Free energy of the three-state Potts antiferromagnet on a two-dimensional net with coordination 5 and 6

The infinite net has sites A, B, C and D in each cell (x,y). The bonds are A–B(−1,0), A–C, A–C(−1,0), A–C(−1,−1), A–D, A–D(0,−1), B–C, B–D, B–D(1,0), B–D(0,−1), C–D and their translates, where a bare letter means cell 0. Each site has one of the colours a, b, c, and δᵢⱼ is 1 for equal colours and 0 otherwise. The Boltzmann weight has a factor (2/5)^δᵢⱼ for each bond. Z sums these weights on a box of N sites with free boundaries. Bound p = lim (ln Z)/N, which is −βf per site.

Bounds are rounded outwards (lower ones down, upper ones up). Gaps and percentages come from the printed numbers.

Give the states a, b, c independent probabilities (7/13, 2/13, 4/13) on A; (8/17, 3/17, 6/17) on B; (3/17, 8/17, 6/17) on C; (3/20, 11/20, 3/10) on D. By Gibbs–Bogoliubov, p is at least any state's entropy plus its mean log weight, here 1.0038 + 0.8088 ln(2/5), so p ≥ 0.2627.

Order the sites by y, then x, then letter, and write the weight as a product of one factor W per site, which depends on that site and on a few earlier ones, its shield. Summing over the last site turns its W into a number R(shield), and so on backwards, so each site multiplies Z by between min R and max R. Moving a positive factor from some sites in one W to their translates in another leaves p unchanged, and can make R more even. Each site is numbered 0, and its shield 1, 2, … is the first k of its list, but always includes those before the semicolon, with which it interacts.
A: C(−1,0), B(−1,0), D(0,−1), C(−1,−1); D(1,−1), C(0,−1), D(−1,0), D(2,−1)
B: D(0,−1); A, D(1,−1), C(0,−1), B(−1,0), C(−1,0), D(2,−1), C(1,−1)
C: B, A; D(1,−1), B(−1,0), C(0,−1), C(−1,0), D(−1,0), D(2,−1)
D: C, B, A, B(−1,0); C(−1,0), D(−1,0), C(−2,0), D(−2,0)
Shield states are listed up to permuting the colours.

With nothing moved, only the sites that interact with site 0 matter.
A: W = (2/5)^(δ₀₁ + δ₀₂ + δ₀₃ + δ₀₄), so R(aaaa) = 16/625 + 2 = 1266/625, R(aaab) = R(aaba) = R(abaa) = R(abbb) = 8/125 + 2/5 + 1 = 183/125, R(aabb) = R(abab) = R(abba) = 2×4/25 + 1 = 33/25, and otherwise R = 24/25.
B: W = (2/5)^δ₀₁, and R = 2/5 + 2 = 12/5 always.
C: W = (2/5)^(δ₀₁ + δ₀₂), so R(aa) = 4/25 + 2 = 54/25, R(ab) = 2×2/5 + 1 = 9/5.
D: W = (2/5)^(δ₀₁ + δ₀₂ + δ₀₃ + δ₀₄), so R(aaaa) = 16/625 + 2 = 1266/625, R(aaab) = R(aaba) = R(abaa) = R(abbb) = 8/125 + 2/5 + 1 = 183/125, R(aabb) = R(abab) = R(abba) = 2×4/25 + 1 = 33/25, and otherwise R = 24/25.
Hence 24/25 × 12/5 × 9/5 × 24/25 ≤ e^(4p) ≤ 1266/625 × 12/5 × 54/25 × 1266/625, and 0.345 ≤ p ≤ 0.765.

At k = 1, move factors from 3,4 of D to 0,2 of A; 1,2 of D to 0,1 of C and 1,3 of D to 0,2 of C.
A: W = (2/5)^(δ₀₁ + δ₀₂ + δ₀₃ + δ₀₄) · (6/5)^δ₀₂, so R(aaaa) = 0.031 + 2 = 2.031, R(aaab) = R(aaba) = R(abbb) = 0.077 + 0.400 + 1 = 1.477, R(aabb) = R(abab) = R(abba) = 0.192 + 0.160 + 1 = 1.352, R(aabc) = R(abbc) = R(abcb) = 0.1920 + 2×0.4000 = 0.9920, R(abaa) = 0.064 + 0.480 + 1 = 1.544, R(abac) = R(abca) = R(abcc) = 0.160 + 0.480 + 0.400 = 1.040.
B: W = (2/5)^δ₀₁, and R = 2/5 + 2 = 12/5 always.
C: W = (2/5)^(δ₀₁ + δ₀₂) · (6/5)^(δ₀₁ + δ₀₂), so R(aa) = 144/625 + 2 = 1394/625, R(ab) = 2×12/25 + 1 = 49/25.
D: W = (2/5)^(δ₀₁ + δ₀₂ + δ₀₃ + δ₀₄) · (5/6)^(δ₁₂ + δ₁₃ + δ₃₄), so R(aaaa) = 211/180, R(aaab) = R(abaa) = 61/60, R(aaba) = R(abbb) = 61/50, R(aabb) = 11/12, R(aabc) = R(abac) = R(abcc) = 2/15 + 2×1/3 = 4/5, R(abab) = 11/10, R(abba) = 2×4/25 + 1 = 33/25, R(abbc) = R(abca) = R(abcb) = 24/25.
Hence, rounding outwards, 0.9920 × 12/5 × 49/25 × 4/5 ≤ e^(4p) ≤ 2.031 × 12/5 × 1394/625 × 33/25, and 0.329 ≤ p ≤ 0.666.

At k = 3, move factors from 2,3 of A to 0,3 of B; 1,2 of A to 0,1 of C; 1,3 of A to 0,3 of C; 1,2 of C to 0,2 of B; 3,4 of D to 0,2 of A; 1,2 of D to 0,1 of C and 1,3 of D to 0,2 of C.
A: W = (2/5)^(δ₀₁ + δ₀₂ + δ₀₃ + δ₀₄) · (6/7)^(−δ₀₂ + δ₁₂ + δ₂₃) · (5/6)^δ₁₃, so R(aaaa) = 1.243, R(aaab) = 0.9029, R(aaba) = R(abbb) = 1.264, R(aabb) = R(abba) = 1.154, R(aabc) = R(abbc) = 0.16000 + 2×0.34286 ≈ 0.8457, R(abaa) = 0.0533 + 0.3889 + 0.8333 ≈ 1.276, R(abab) = 1.122, R(abac) = 0.8556, R(abca) = R(abcc) = 1.027, R(abcb) = 0.9867.
B: W = (2/5)^δ₀₁ · (7/6)^δ₀₃ · (10/9)^δ₀₂, so R(aaa) = 14/27 + 2 = 68/27, R(aab) = 4/9 + 7/6 + 1 = 47/18, R(aba) = 7/15 + 10/9 + 1 = 116/45, R(abb) = 2/5 + 35/27 + 1 = 364/135, R(abc) = 2/5 + 10/9 + 7/6 = 241/90.
C: W = (2/5)^(δ₀₁ + δ₀₂) · (7/6)^(2δ₀₁ + δ₀₂) · (6/5)^δ₀₃ · (9/10)^δ₁₂, so R(aaa) = 0.274 + 2×0.900 = 2.074, R(aab) = 0.229 + 1.080 + 0.900 = 2.209, R(aba) = 0.653 + 0.467 + 1 = 2.120, R(abb) = 0.544 + 0.560 + 1 = 2.104, R(abc) = 0.544 + 0.467 + 1.200 = 2.211.
D: W = (2/5)^(δ₀₁ + δ₀₂ + δ₀₃ + δ₀₄) · (6/7)^(δ₁₂ + δ₁₃ + δ₃₄), so R(aaaa) = 1.276, R(aaab) = R(abaa) = 1.076, R(aaba) = R(abbb) = 1.255, R(aabb) = 0.9698, R(aabc) = R(abac) = R(abcc) = 0.1371 + 2×0.3429 = 0.8229, R(abab) = 1.131, R(abba) = 2×0.160 + 1 = 1.320, R(abbc) = R(abca) = R(abcb) = 0.9600.
Hence, rounding outwards, 0.8457 × 68/27 × 2.074 × 0.8228 ≤ e^(4p) ≤ 1.276 × 364/135 × 2.212 × 1.320, and 0.322 ≤ p ≤ 0.577.

Next, arbitrary moved factors are optimized for each side separately, the lower one by a local search. The upper bound is then the Markov entropy decomposition, which replaces the entropy per site by that of a site given its shield. Gaps are relative to Δ = p − 0.2587, the gain over uniformly random states, which is 0.206 at the midpoint of the best bounds.
k | shield states | p ≥ | p ≤ | gap/Δ | time
1 | 31 | 0.345 | 0.599 | 123% | 0.4 s
2 | 32 | 0.364 | 0.559 | 95% | 0.3 s
3 | 38 | 0.369 | 0.527 | 77% | 0.5 s
4 | 56 | 0.401 | 0.516 | 56% | 0.6 s
5 | 164 | 0.449 | 0.480 | 15% | 2 s
6 | 488 | 0.458 | 0.472 | 6.8% | 15 s
7 | 1,460 | 0.4604 | 0.4696 | 4.5% | 2 s
8 | 4,376 | 0.4630 | 0.4669 | 1.9% | 11 s

The Bethe approximation, 0.4850, lies 8.8% of Δ above the best upper bound. At k = 6, the upper bound is 0.765 with nothing moved, no better with one-site factors, 0.507 with pairs, 0.473 with triples and 0.472 with four-site factors, as with all factors.

The local distribution that attains the k = 8 upper bound has, uncertified, ⟨δᵢⱼ⟩ = 0.179, against 0.294 in the product state. With the weight (2/5)^(δᵢⱼ) changed to w^(δᵢⱼ), the bounds on p are these.
w | product state ≥ | k = 6 ≥ | k = 6 ≤
1/6 | 0.031 | 0.022 | 0.196
1/4 | 0.079 | 0.225 | 0.292
1/3 | 0.159 | 0.368 | 0.391
2/5 | 0.262 | 0.458 | 0.472
1/2 | 0.463 | 0.5835 | 0.5887
3/5 | 0.630 | 0.6986 | 0.7007
3/4 | 0.834 | 0.85794 | 0.85822